Which solvable potential comes closest to a potential that changes its power?

In the continuum in three dimensions, H = −∇² + V(r) (ħ = 1, mass ½), with V(r) = 4r√(1 + r²). With n radial nodes, bound the levels (n = 1, ℓ = 2), (n = 2, ℓ = 1), (n = 3, ℓ = 0) and (n = 0, ℓ = 6) by pointwise comparison with solvable potentials. Errors, in brackets, are relative to the kinetic energy.

Bounds are rounded outwards (lower ones down, upper ones up). Errors and the gap come from the printed numbers.

Let U be V plus the centrifugal term. If U − W ≥ c everywhere, min–max puts each level above c plus W's level, and U − W ≤ c puts it below. Each c is proved in interval arithmetic, for rounded parameters. Only some of the forms tried are listed. On each side the last is the best, leaving aside any that barely improves on a simpler one. Errors are measured from the middle of the node count's interval.

For n = 1, ℓ = 2, U = 4r√(1 + r²) + 6/r², and a validated node count gives 23.7553 < E < 23.7554, with a kinetic energy near 11.1.
- The pseudoharmonic form, W = s(s − 1)/r² + b²r², has the level b(4n + 2s + 1). With s = 2.95 and b = 2: W = 5.7525/r² + 4r² and U − W ≥ 1.9042, tightest at r ≈ 1.0. Adding 2·10.9 ≈ 21.8000 gives E ≥ 23.704 (0.46%).
- The Pöschl–Teller form, W = α²s(s − 1)/sinh²(αr) − α²b(b + 1) sech²(αr), has the level −α²(b − s − 2n)² if b > s + 2n. With α = 0.056, s = 2.97 and b = 644: W = 0.0183484224/sinh²(0.056r) − 1302.63168 sech²(0.056r) and U − W ≥ 1304.3575, tightest at r ≈ 0.77 and 2.0. Adding −(0.056·639.03)² ≈ −1280.6149 gives E ≥ 23.742 (0.12%).
- Oscillator, with s = 3 and b = 2.01: W = 6/r² + 4.0401r² and U − W ≤ 1.7362, tightest at r ≈ 1.7. Adding 2.01·11 ≈ 22.1100 gives E ≤ 23.847 (0.83%).
- From above, the search found no gain from moving s away from 3 in the oscillator form.
The gap is 0.95%. This is how far the two best curves lie from U:
r | 0.52 | 0.8 | 1.7 | 2.1 | 2.5
probability inside r | 2% | 15% | 48% | 83% | 98%
Pöschl–Teller, below | 0.072 | 0.0003 | 0.009 | 0.002 | 0.028
oscillator, above | 0.484 | 0.224 | 0.0004 | 0.015 | 0.061

For n = 2, ℓ = 1, U = 4r√(1 + r²) + 2/r², and a validated node count gives 27.7267 < E < 27.7268, with a kinetic energy near 13.1.
- Oscillator, with s = 2 and b = 2: W = 2/r² + 4r² and U − W ≥ 0, tightest at r = 0. Adding 2·13 ≈ 26.00 gives E ≥ 26.0 (13%).
- Pseudoharmonic, with s = 1.93 and b = 2: W = 1.7949/r² + 4r² and U − W ≥ 1.856, tightest at r ≈ 0.86. Adding 2·12.86 ≈ 25.720 gives E ≥ 27.57 (1.2%).
- Pöschl–Teller, with α = 0.067, s = 1.97 and b = 453: W = 0.0085780301/sinh²(0.067r) − 923.216718 sech²(0.067r) and U − W ≥ 924.7285, tightest at r ≈ 2.3. Adding −(0.067·447.03)² ≈ −897.0630 gives E ≥ 27.665 (0.47%).
- Oscillator, with s = 2 and b = 2.01: W = 2/r² + 4.0401r² and U − W ≤ 1.737, tightest at r ≈ 1.7. Adding 2.01·13 ≈ 26.130 gives E ≤ 27.87 (1.1%).

For n = 3, ℓ = 0, U = 4r√(1 + r²), and a validated node count gives 31.705 < E < 31.706, with a kinetic energy near 15.1.
- Oscillator, with s = 1 and b = 2: W = 4r² and U − W ≥ 0, tightest at r = 0. Adding 2·15 ≈ 30.00 gives E ≥ 30.0 (11%).
- Pseudoharmonic, with s = 0.92 and b = 2: W = −0.0736/r² + 4r² and U − W ≥ 1.526, tightest at r ≈ 0.46. Adding 2·14.84 ≈ 29.680 gives E ≥ 31.20 (3.3%).
- Pöschl–Teller, with α = 0.092, s = 0.98 and b = 244: W = −0.0001658944/sinh²(0.092r) − 505.97792 sech²(0.092r) and U − W ≥ 507.052, tightest at r ≈ 0.26 and 2.4. Adding −(0.092·237.02)² ≈ −475.495 gives E ≥ 31.55 (1.0%).
- Oscillator, with s = 1 and b = 2.01: W = 4.0401r² and U − W ≤ 1.737, tightest at r ≈ 1.7. Adding 2.01·15 ≈ 30.150 gives E ≤ 31.89 (1.2%).

For n = 0, ℓ = 6, U = 4r√(1 + r²) + 42/r², and a validated node count gives 31.86817 < E < 31.86818, with a kinetic energy near 15.1.
- Pseudoharmonic, with s = 6.97 and b = 2: W = 41.6109/r² + 4r² and U − W ≥ 1.98567, tightest at r ≈ 1.9. Adding 2·14.94 ≈ 29.88000 gives E ≥ 31.8656 (0.017%).
- Pöschl–Teller, with α = 0.023, s = 6.98 and b = 3790: W = 0.0220806716/sinh²(0.023r) − 7600.61381 sech²(0.023r) and U − W ≥ 7602.51229, tightest at r ≈ 1.2. Adding −(0.023·3783.02)² ≈ −7570.64613 gives E ≥ 31.8661 (0.014%).
- Oscillator, with s = 7 and b = 2.01: W = 42/r² + 4.0401r² and U − W ≤ 1.7362, tightest at r ≈ 1.7. Adding 2.01·15 ≈ 30.1500 gives E ≤ 31.887 (0.12%).

By these comparisons, the step from (n = 1, ℓ = 2) up to (n = 2, ℓ = 1) is between 3.81 and 4.13, which proves their order.